Frustrating spins 1 on an 8-site fragment of the face-centred cubic lattice

All 8 sites have spin s = 1. H = Σ J Sᵢ·Sⱼ over 12 bonds:
J = 1 on 1–6, 2–3, 2–4, 2–6, 5–6, 5–7, 5–8
J = x on 1–2, 1–5, 2–5, 3–6, 6–7
As x rises from 0, bound the first point x* at which the ground state's total spin changes.

Bounds are rounded outwards (lower ones down, upper ones up), and the intercepts and slopes of the states' lines are rounded up. Percentages come from the printed bounds.

Write H = A + xB. For x ≤ 0, Lieb–Mattis applies to the sublattices {1,2,5} and {3,4,6,7,8}, of spins 3×1 = 3 and 5×1 = 5, so S = 2. Let E be the lowest energy with S = 2, and F that of the other 8 sectors. Certified diagonalization (<0.1 s) gives, at x = 0:
S | multiplets | energy ≥ | slope ⟨B⟩ ≤
0 | 91 | −8.734 | 1.787
1 | 232 | −8.979 | 2.896
2 | 280 | −9.283 | 4.050
3 | 238 | −8.610 | 3.016
4 | 154 | −7.288 | 2.346
5 | 76 | −4.808 | 3.166
The 3 sectors left out have energy ≥ −1.705.

Split B into solvable pieces, with S(…) summing spins:
  0.5 S(1,2,5)² ≥ 0
  S₆·S(3,7) ≥ −1×(2 + 1) = −3
Subtract the squares' s(s+1) terms, 1.5×2 = 3. So B ≥ −3 − 3 = −6. By Weyl, F ≥ −8.979 − 6x while E's state at x = 0 gives E ≤ −9.282 + 4.05x, so x* ≥ 0.303/10.05 ≥ 0.0301.

E and F are concave, so they lie above their chords and below their states' lines ⟨A⟩ + x⟨B⟩. The spin holds while one of E's lines is under F's chords, and has changed once one of F's lines is under E's chords. A coarse scan first finds the spin changed at x = 0.5, so start there.
x = 0.5: E ≥ −8.276 with line −7.345 − 1.86x, and F ≥ −8.458 (S = 0) with line −8.093 − 0.727x.
  −9.282 + 4.05x minus F's chord is −0.303 at 0 and 1.201 at 0.5, so x* ≥ 0.5×0.303/1.504 ≥ 0.10.
  −8.093 − 0.727x minus E's chord is 1.19 at 0 and −0.1805 at 0.5, so x* ≤ 0.5×1.19/1.3705 ≤ 0.44.
x = 0.3: E ≥ −8.277 with line −8.884 + 2.029x, and F ≥ −8.415 (S = 0) with line −8.505 + 0.303x.
  −9.282 + 4.05x minus F's chord is −0.303 at 0 and 0.348 at 0.3, so x* ≥ 0.3×0.303/0.651 ≥ 0.13.
  −8.505 + 0.303x minus E's chord is 0.778 at 0 and −0.1371 at 0.3, so x* ≤ 0.3×0.778/0.9151 ≤ 0.26.
x = 0.2: E ≥ −8.544 with line −9.178 + 3.175x, and F ≥ −8.503 (S = 1) with line −8.853 + 1.757x.
  [0, 0.2] is safe: at worst, at 0.2, −8.543 < −8.503.
  −9.178 + 3.175x minus F's chord is −0.04 at 0.2 and 0.1895 at 0.3, so x* ≥ 0.2 + 0.1×0.04/0.2295 ≥ 0.217.
  −8.505 + 0.303x minus E's chord is 0.0996 at 0.2 and −0.1371 at 0.3, so x* ≤ 0.2 + 0.1×0.0996/0.2367 ≤ 0.243.
x = 0.25: E ≥ −8.3961 with line −9.0733 + 2.7096x, and F ≥ −8.436 (S = 0) with line −8.5766 + 0.5628x.
  −9.178 + 3.175x minus F's chord is −0.04 at 0.2 and 0.05175 at 0.25, so x* ≥ 0.2 + 0.05×0.04/0.09175 ≥ 0.221.
  −8.5766 + 0.5628x minus E's chord is 0.07996 at 0.2 and −0.0398 at 0.25, so x* ≤ 0.2 + 0.05×0.07996/0.11976 ≤ 0.234.
x = 0.23: E ≥ −8.4524 with line −9.1232 + 2.9171x, and F ≥ −8.4531 (S = 1) with line −8.8018 + 1.5166x.
  −9.1232 + 2.9171x minus F's chord is −0.03678 at 0.2 and 0.000833 at 0.23, so x* ≥ 0.2 + 0.03×0.03678/0.037613 ≥ 0.2293.
  −8.8018 + 1.5166x minus E's chord is 0.04552 at 0.2 and −0.000582 at 0.23, so x* ≤ 0.2 + 0.03×0.04552/0.046102 ≤ 0.2297.

So 0.2293 ≤ x* ≤ 0.2297. The width is 0.17% of the lower end, and Weyl's bound reached 13% of that end. To first order in x, S = 0 would cross at (−8.734 + 9.283)/(4.05 − 1.787) ≈ 0.243. Classical spins start to cant near 0.232. Further diagonalization finds a ground state with S = 1 at x = 0.231; S = 0 at x = 0.5; S = 2 at x = 1, 1.5, 2, 3 and 5; S = 1 at x = 10.